Envelope bounds from Coulomb and oscillator tangents

(a) A particle in three dimensions has H = −∇² + V with V = ln(r + 4) + 2 ln(r² + 4) − 1/√(r² + 16) (ħ²/2m = 1). E(n, ℓ) is the level with n radial nodes and angular momentum ℓ. Enclose E(0, 1), E(0, 2) and E(1, 2).
(b) As in (a), with V = ln(r + 4) + 2 ln(r² + 4) − 8/√(r² + 16).

Bounds are rounded outwards (lower ones down, upper ones up). Percentage gaps come from the rounded numbers as printed.

(a) Here V′ = 1/(r + 4) + 4r/(r² + 4) + r/(r² + 16)^(3/2), and
  (r²V′)′ = r(r + 8)/(r + 4)² + 4r²(r² + 12)/(r² + 4)² + 48r²/(r² + 16)^(5/2) ≥ 0
  (V′/r)′ = −2(r + 2)/(r²(r + 4)²) − 8r/(r² + 4)² − 3r/(r² + 16)^(5/2) ≤ 0
So V is convex in −1/r and concave in r². It lies above each tangent A − Z/r, with levels A − Z²/(2n + 2ℓ + 2)², and below each tangent B + ω²r², with levels B + ω(4n + 2ℓ + 3).

E(0, 1). The best Coulomb contact solves r³V′ = 8, near r = 1.89. At r = 9/5, Z = r²V′ = 19845/5249 + 729√481/231361 and A = V + rV′ = 11025/5249 − 2000√481/231361 + 2 ln(181/25) + ln(29/5), so E ≥ 11025/5249 − 2000√481/231361 + 2 ln(181/25) + ln(29/5) − (19845/20996 + 729√481/925444)² > 6.70. For the oscillator r³V′ = 25/2 near 2.20. At r = 7/3, ω² = V′/(2r) = 5553/22610 + 27√193/74498 and B = V − rV′/2 = −4319/3230 − 1305√193/74498 + 2 ln(85/9) + ln(19/3), so E ≤ −4319/3230 − 1305√193/74498 + 2 ln(85/9) + ln(19/3) + 5√(5553/22610 + 27√193/74498) < 7.26.

E(0, 2). The best Coulomb contact solves r³V′ = 18, near r = 2.50. At r = 5/2, Z = r²V′ = 7525/1066 + 125√89/7921 and A = V + rV′ = 1505/533 − 128√89/7921 + 2 ln(41/4) + ln(13/2), so E ≥ 1505/533 − 128√89/7921 + 2 ln(41/4) + ln(13/2) − (7525/6396 + 125√89/47526)² > 7.75. For the oscillator r³V′ = 49/2 near 2.80. At r = 3, ω² = V′/(2r) = 6199/34125 and B = V − rV′/2 = −20872/11375 + 2 ln 13 + ln 7, so E ≤ −20872/11375 + 2 ln 13 + ln 7 + 7√(6199/34125) < 8.23.

E(1, 2). The best Coulomb contact solves r³V′ = 32, near r = 3.10. At r = 3, Z = r²V′ = 111582/11375 and A = V + rV′ = 34919/11375 + 2 ln 13 + ln 7, so E ≥ 34919/11375 + 2 ln 13 + ln 7 − (55791/45500)² > 8.64. For the oscillator r³V′ = 121/2 near 4.00. At r = 4, ω² = V′/(2r) = 37/320 + √2/512 and B = V − rV′/2 = −37/20 − 5√2/32 + 2 ln 20 + ln 8, so E ≤ −37/20 − 5√2/32 + 2 ln 20 + ln 8 + 11√(37/320 + √2/512) < 9.79.

The bounds, and their gap as a share of the state's kinetic energy, are
level | lower | upper | numerical (uncertified) | kinetic energy (uncertified) | gap
E(0, 1) | 6.70 | 7.26 | 7.111 | 1.21 | 46%
E(0, 2) | 7.75 | 8.23 | 8.064 | 1.48 | 32%
E(1, 2) | 8.64 | 9.79 | 9.400 | 1.73 | 66%

(b) Here V′ = 1/(r + 4) + 4r/(r² + 4) + 8r/(r² + 16)^(3/2), and
  (r²V′)′ = r(r + 8)/(r + 4)² + 4r²(r² + 12)/(r² + 4)² + 384r²/(r² + 16)^(5/2) ≥ 0
  (V′/r)′ = −2(r + 2)/(r²(r + 4)²) − 8r/(r² + 4)² − 24r/(r² + 16)^(5/2) ≤ 0
So V is convex in −1/r and concave in r².

E(0, 1). The best Coulomb contact solves r³V′ = 8, near r = 1.81. At r = 7/4, Z = r²V′ = 37093/10396 + 2744√305/93025 and A = V + rV′ = 5299/2599 − 8192√305/93025 + 2 ln(113/16) + ln(23/4), so E ≥ 5299/2599 − 8192√305/93025 + 2 ln(113/16) + ln(23/4) − (37093/41584 + 686√305/93025)² > 5.11. For the oscillator r³V′ = 25/2 near 2.10. At r = 2, ω² = V′/(2r) = 7/24 + √5/50 and B = V − rV′/2 = −7/6 − 22√5/25 + 2 ln 8 + ln 6, so E ≤ −7/6 − 22√5/25 + 2 ln 8 + ln 6 + 5√(7/24 + √5/50) < 5.72.

E(0, 2). The best Coulomb contact solves r³V′ = 18, near r = 2.38. At r = 5/2, Z = r²V′ = 7525/1066 + 1000√89/7921 and A = V + rV′ = 1505/533 − 1024√89/7921 + 2 ln(41/4) + ln(13/2), so E ≥ 1505/533 − 1024√89/7921 + 2 ln(41/4) + ln(13/2) − (7525/6396 + 500√89/23763)² > 6.23. For the oscillator r³V′ = 49/2 near 2.66. At r = 5/2, ω² = V′/(2r) = 602/2665 + 32√89/7921 and B = V − rV′/2 = −1505/1066 − 1624√89/7921 + 2 ln(41/4) + ln(13/2), so E ≤ −1505/1066 − 1624√89/7921 + 2 ln(41/4) + ln(13/2) + 7√(602/2665 + 32√89/7921) < 6.78.

E(1, 2). The best Coulomb contact solves r³V′ = 32, near r = 2.93. At r = 3, Z = r²V′ = 128781/11375 and A = V + rV′ = 24727/11375 + 2 ln 13 + ln 7, so E ≥ 24727/11375 + 2 ln 13 + ln 7 − (128781/91000)² > 7.24. For the oscillator r³V′ = 121/2 near 3.76. At r = 4, ω² = V′/(2r) = 37/320 + √2/64 and B = V − rV′/2 = −37/20 − 5√2/4 + 2 ln 20 + ln 8, so E ≤ −37/20 − 5√2/4 + 2 ln 20 + ln 8 + 11√(37/320 + √2/64) < 8.54.

The bounds, and their gap as a share of the state's kinetic energy, are
level | lower | upper | numerical (uncertified) | kinetic energy (uncertified) | gap
E(0, 1) | 5.11 | 5.72 | 5.569 | 1.32 | 46%
E(0, 2) | 6.23 | 6.78 | 6.614 | 1.64 | 34%
E(1, 2) | 7.24 | 8.54 | 8.118 | 1.95 | 67%